Free energy of the Ising antiferromagnet on the trellis lattice with two types of bond

The infinite trellis lattice has sites A and B in each cell (x,y). With a bare letter meaning cell 0, the bonds of type 1 are the translates of A–A(1,0), A–B(0,−1) and B–B(1,0); those of type 2 are the translates of A–B and A–B(−1,0). Each site has a spin + or −, and δᵢⱼ is 1 for equal spins and 0 otherwise. The Boltzmann weight has a factor (5/6)^δᵢⱼ for each bond of type 1 and (1/6)^δᵢⱼ for each bond of type 2. Up to a shift of the energy's zero, that is H = −ΣJσᵢσⱼ with βJ₁ = −0.091 and βJ₂ = −0.896. Z sums these weights on a box of N sites with free boundaries. Bound p = lim (ln Z)/N, which is −βf per site.

Bounds are rounded outwards (lower ones down, upper ones up). Gaps and percentages come from the printed numbers.

Give the states +, − independent probabilities (20/21, 1/21) on A; (1/21, 20/21) on B. By Gibbs–Bogoliubov, p is at least any state's entropy plus its mean log weight, here 0.1914 + 0.9546 ln(5/6) + 0.0907 ln(1/6), so p ≥ −0.1452.

Order the sites by y, then x, then letter, and write the weight as a product of one factor W per site, which depends on that site and on a few earlier ones, its shield. Summing over the last site turns its W into a number R(shield), and so on backwards, so each site multiplies Z by between min R and max R. Moving a positive factor from some sites in one W to their translates in another leaves p unchanged, and can make R more even. Each site is numbered 0, and its shield 1, 2, … is the first k of its list, but always includes those before the semicolon, with which it interacts.
A: B(−1,0), A(−1,0), B(0,−1); B(1,−1), B(2,−1), B(3,−1), B(4,−1), B(−2,0), B(5,−1), B(−3,0), B(6,−1)
B: A, B(−1,0); B(1,−1), B(2,−1), B(3,−1), B(4,−1), B(−2,0), B(5,−1), B(−3,0), B(6,−1), B(−4,0)
Shield states are listed up to reversing all spins.

With nothing moved, only the sites that interact with site 0 matter.
A: W = (5/6)^(δ₀₂ + δ₀₃) · (1/6)^δ₀₁, so R(+++) = 25/216 + 1 = 241/216, R(++−) = R(+−+) = 5/36 + 5/6 = 35/36, R(+−−) = 1/6 + 25/36 = 31/36.
B: W = (5/6)^δ₀₂ · (1/6)^δ₀₁, so R(++) = 5/36 + 1 = 41/36, R(+−) = 1/6 + 5/6 = 1.
Hence 31/36 × 1 ≤ e^(2p) ≤ 241/216 × 41/36, and −0.075 ≤ p ≤ 0.120.

At k = 2, move factors from 1,2 of A to 0,1 of B and 1,2 of B to 0,1 of A.
A: W = (5/6)^(δ₀₂ + δ₀₃) · (1/6)^δ₀₁ · (7/8)^(−δ₀₁ + δ₁₂), so R(+++) = 25/216 + 7/8 = 107/108, R(++−) = 5/36 + 35/48 = 125/144, R(+−+) = 10/63 + 5/6 = 125/126, R(+−−) = 4/21 + 25/36 = 223/252.
B: W = (5/6)^δ₀₂ · (1/6)^δ₀₁ · (8/7)^(δ₀₁ − δ₁₂), so R(++) = 5/36 + 7/8 = 73/72, R(+−) = 4/21 + 5/6 = 43/42.
Hence 125/144 × 73/72 ≤ e^(2p) ≤ 125/126 × 43/42, and −0.064 ≤ p ≤ 0.008.

At k = 3, move factors from 1,2 of A to 0,1 of B; 1,3 of A to 0,3 of B; 1,2 of B to 0,1 of A and 2,3 of A to 1,3 of B.
A: W = (5/6)^(δ₀₂ + δ₀₃) · (1/6)^δ₀₁ · (8/9)^(δ₁₂ + δ₁₃) · (8/7)^δ₀₁ · (17/18)^δ₂₃, so R(+++) = 0.0987 + 0.7462 = 0.8449, R(++−) = R(+−+) = 0.1411 + 0.7407 = 0.8818, R(+−−) = 0.1799 + 0.6559 = 0.8358.
B: W = (5/6)^δ₀₂ · (1/6)^δ₀₁ · (9/8)^(δ₀₁ + δ₀₃) · (7/8)^δ₁₂ · (18/17)^δ₁₃, so R(+++) = 0.163 + 0.926 = 1.089, R(++−) = 0.137 + 0.984 = 1.121, R(+−+) = 0.2233 + 0.8824 ≈ 1.106, R(+−−) = 0.1875 + 0.9375 = 1.125.
Hence, rounding outwards, 0.8357 × 1.089 ≤ e^(2p) ≤ 0.8819 × 1.125, and −0.048 ≤ p ≤ −0.003.

At k = 4, move factors from 1,2 of A to 0,1 of B; 1,3 of A to 0,3 of B; 1,4 of A to 0,4 of B; 1,2 of B to 0,1 of A; 1,3 of B to 0,4 of A and 2,4 of A to 1,4 of B.
A: W = (5/6)^(δ₀₂ + δ₀₃) · (1/6)^δ₀₁ · (47/53)^δ₁₂ · (43/48)^δ₁₃ · (45/47)^δ₁₄ · (17/15)^δ₀₁ · (25/27)^δ₀₄ · (51/52)^δ₂₄, so R(++++) = 0.8366, R(+++−) = 0.1042 + 0.7356 = 0.8398, R(++−+) = 0.1214 + 0.6939 = 0.8153, R(++−−) = 0.8238, R(+−++) = 0.8398, R(+−+−) = 0.8162, R(+−−+) = 0.8323, R(+−−−) = 0.8159.
B: W = (5/6)^δ₀₂ · (1/6)^δ₀₁ · (53/47)^δ₀₁ · (48/43)^δ₀₃ · (47/45)^δ₀₄ · (15/17)^δ₁₂ · (27/25)^δ₁₃ · (52/51)^δ₁₄, so R(++++) = 1.149, R(+++−) = 1.162, R(++−+) = 1.151, R(++−−) = 0.138 + 1.029 = 1.167, R(+−++) = 1.159, R(+−+−) = 1.167, R(+−−+) = 0.2001 + 0.9485 ≈ 1.149, R(+−−−) = 1.160.
Hence, rounding outwards, 0.8153 × 1.148 ≤ e^(2p) ≤ 0.8398 × 1.167, and −0.034 ≤ p ≤ −0.010.

Next, arbitrary moved factors are optimized for each side separately, the lower one by a local search. The upper bound is then the Markov entropy decomposition, which replaces the entropy per site by that of a site given its shield. Gaps are relative to Δ = p + 0.3395, the gain over uniformly random states, which is 0.319 at the midpoint of the best bounds.
k | shield states | p ≥ | p ≤ | gap/Δ | time
2 | 6 | −0.044 | 0.007 | 16% | 0.1 s
3 | 8 | −0.037 | −0.004 | 10% | 0.1 s
4 | 16 | −0.028 | −0.014 | 4.4% | 0.1 s
5 | 32 | −0.0234 | −0.0186 | 1.5% | 0.2 s
7 | 128 | −0.0216 | −0.0203 | 0.41% | 0.3 s
9 | 512 | −0.02117 | −0.02076 | 0.13% | 1 s
11 | 2,048 | −0.02104 | −0.02088 | 0.050% | 26 s

Adding B(2,−1) for A and B(3,−1) for B at k = 5 divides the gap by 2.9, while adding B(1,−1) for B at k = 3 removes 35% of it. The Bethe approximation, 0.0236, lies 14% of Δ above the best upper bound. At k = 9, the upper bound is 0.120 with nothing moved, no better with one-site factors, −0.02065 with pairs, no better with triples and −0.02076 with four-site factors, as with all factors.

The local distribution that attains the k = 11 upper bound has, uncertified, ⟨δᵢⱼ⟩ = 0.612 on type 1 and ⟨δᵢⱼ⟩ = 0.174 on type 2, against 0.636 and 0.091 in the product state. With the weight (1/6)^(δᵢⱼ) changed to w^(δᵢⱼ), w = 10/63 gives p ≤ −0.02921 and w = 7/40 gives p ≤ −0.01224. As p is convex in ln w, with slope ⟨δᵢⱼ⟩ on type 2, chords to p ≥ −0.02104 prove 0.167 ≤ ⟨δᵢⱼ⟩ ≤ 0.181, averaged over bonds of type 2.